Stretching zero-point energy of 1-fluorosiletane

Consider the 7 bonds to hydrogen of 1-fluorosiletane (SMILES F[SiH]1CCC1), leaving out all other motion: 1 is Si–H (1.491 Å, a = 1.49 Å⁻¹); 2 and 3 are C–H (1.100 Å, a = 1.94 Å⁻¹); 4 and 5 are C–H (1.103 Å, a = 1.95 Å⁻¹); 6 is C–H (1.102 Å, a = 1.97 Å⁻¹); 7 is C–H (1.101 Å, a = 1.96 Å⁻¹). With Δrᵢ a bond's extension and aᵢ its Morse parameter, let xᵢ = aᵢΔrᵢ ∈ ℝ, pᵢ = −i∂/∂xᵢ and yᵢ = 1 − exp(−xᵢ). Wilson's kinetic matrix and B3LYP/def2-SVP force constants, rounded and without couplings under 0.4%, give symmetric matrices g and f. In cm⁻¹, H = p·gp + y·fy, with

p·gp = 38.5p₁² + 68.2(p₂² + p₃²) + 68.9(p₄² + p₅²) + 70.4p₆² + 69.7p₇² − 3.3(p₂p₄ + p₃p₅) − 3.2p₆p₇,
y·fy = 32100y₁² + 35700(y₂² + y₃²) + 34500(y₄² + y₅²) + 33700y₆² + 34300y₇² + 380(y₂y₄ + y₃y₅) + 480y₆y₇.

Bound its lowest eigenvalue E. All claims are about this model, not about experiment.

Bounds, including any figure marked "at least", are rounded outwards (lower ones down, upper ones up); within lower bounds, ε and d·η/2 are rounded up, and the bonds' energies down. The percentages below come from the printed numbers.

Uncoupled, each bond would be a Morse oscillator with energy √(gᵢᵢfᵢᵢ) − gᵢᵢ/4, in all 1102.0629 + 2·1543.3153 + 2·1524.5435 + 1522.6857 + 1528.7671 = 10289.2333. Since |2gᵢⱼpᵢpⱼ| ≤ ε(gᵢᵢpᵢ² + gⱼⱼpⱼ²) for ε = |gᵢⱼ|/√(gᵢᵢgⱼⱼ), and likewise for f, paying for the cross terms leaves the shares (1, 0.975, 0.975, 0.975, 0.975, 0.977, 0.977) of the gᵢᵢ and (1, 0.994, 0.994, 0.994, 0.994, 0.992, 0.992) of the fᵢᵢ. So E ≥ 1102.06 + 2·1519.48 + 2·1501 + 1499.17 + 1505.15 = 10147.34, and with one quantum in bond 1 the next level is at least 12293.71.

Completing a square with any vector field F(x) gives p·gp ≥ div F − F·g⁻¹F. Take F = N(y − η) for a matrix N with diagonal d, so that div F = Σdᵢ(1 − yᵢ), and put η = f⁻¹d/2. What remains is a quadratic form, and

E ≥ tr N − d·η/2 whenever f − Nᵀg⁻¹N ⪰ 0.

For N = diag(1111.6, 1545.7, 1545.7, 1527.1, 1527.1, 1527.9, 1533.8) that matrix has the pivots 5.08, 648, 648, 2.57, 2.57, 522, 3.36, and E ≥ 10318.9 − 110.75. The choice N = √(gf) makes the matrix vanish. Its trace is half the sum of the harmonic frequencies 2223.4, 3061.1, 3067.4, 3067.4, 3111.2, 3136.2, 3136.2, which before their rounding is at least 10401.4140. It has d = (1111.69, 1560.20, 1560.20, 1541.60, 1541.60, 1540.11, 1546.02) and η = (0.0173, 0.0217, 0.0217, 0.0222, 0.0222, 0.0227, 0.0224), whose unrounded values give d·η/2 ≤ 112.5628.

From above, take the product of exp(−bᵢ(1 − mᵢ)xᵢ + bᵢyᵢ), with b = (28.88, 22.88, 22.88, 22.38, 22.38, 21.88, 22.18) and means ⟨y⟩ = m = (0.0173, 0.0217, 0.0217, 0.0222, 0.0222, 0.0227, 0.0224). Its energy is 5088.979 (kinetic) + 5088.449 (variances) + 112.421 (m·fm). Ritz's method multiplies it by polynomials in y. Each distance below is to the best opposite bound, 10288.858914 or 10288.858915, relative to the anharmonic correction 112.5628.

method | bound | distance | time
N diagonal | ≥ 10208.15 | 72% | 40 ms
N on bonds that meet (13 entries) | ≥ 10288.8512 | 0.0069% | 30 ms
N full (49 entries) | ≥ 10288.8512 | 0.0069% | 10 ms
degree 0 (1 function) | ≤ 10289.85 | 0.88% | 40 ms
degree 2 (36 functions) | ≤ 10288.874 | 0.013% | 40 ms
degree 4 (330 functions) | ≤ 10288.858931 | 1.5×10⁻⁵% | 50 ms
degree 6 (1716 functions) | ≤ 10288.858915 | 8.9×10⁻⁷% | 90 ms

Temple's inequality, with the variance 0.001179 at degree 6 and the next level's bound 12293.71, gives E ≥ 10288.858914. That beats the full N. So 10288.858914 ≤ E ≤ 10288.858915 for 1-fluorosiletane, and the uncoupled value is too high by at least 0.37.

Forcing some entries of N to zero, and maximizing its trace again, shows what the 5 kinds of pair with the largest |NᵢⱼNⱼᵢ| are worth; the loss is the fall in the lower bound. Couplings are relative to the geometric mean of the diagonal, and the correlation of the y's is the Ritz state's.

pairs | bonds | in g | in f | correlation | loss
(2,4) (3,5) | C–H, C–H | −0.024 | 0.005 | −0.015 | 57
(6,7) | C–H, C–H | −0.023 | 0.007 | −0.015 | 24
(2,3) | C–H, C–H | 0 | 0 | 0.000 | <0.3
(4,5) | C–H, C–H | 0 | 0 | 0.000 | <0.3
(2,5) (3,4) | C–H, C–H | 0 | 0 | 0.000 | <0.3

For other masses, recalculate the full N, and the Ritz value at degree 6 with b and m adapted to the new g. A deuteron on bond 1 makes g₁₁ = 19.95 and 9982.0477 ≤ E ≤ 9982.0554. A deuteron on bond 2 makes g₂₂ = 36.75 and 9881.5730 ≤ E ≤ 9881.5812. A deuteron on bond 4 makes g₄₄ = 37.12 and 9886.4920 ≤ E ≤ 9886.5002. A deuteron on bond 6 makes g₆₆ = 37.97 and 9887.6675 ≤ E ≤ 9887.6756. A deuteron on bond 7 makes g₇₇ = 37.6 and 9886.1300 ≤ E ≤ 9886.1381. In this model deuterium therefore prefers bond 2 (C–H), by at least 4.5 cm⁻¹.

Gaps and ratios use the printed bounds unless stated. Intermediate decimals and uncertified values are each rounded from full precision. The final lower bound is from Temple's inequality.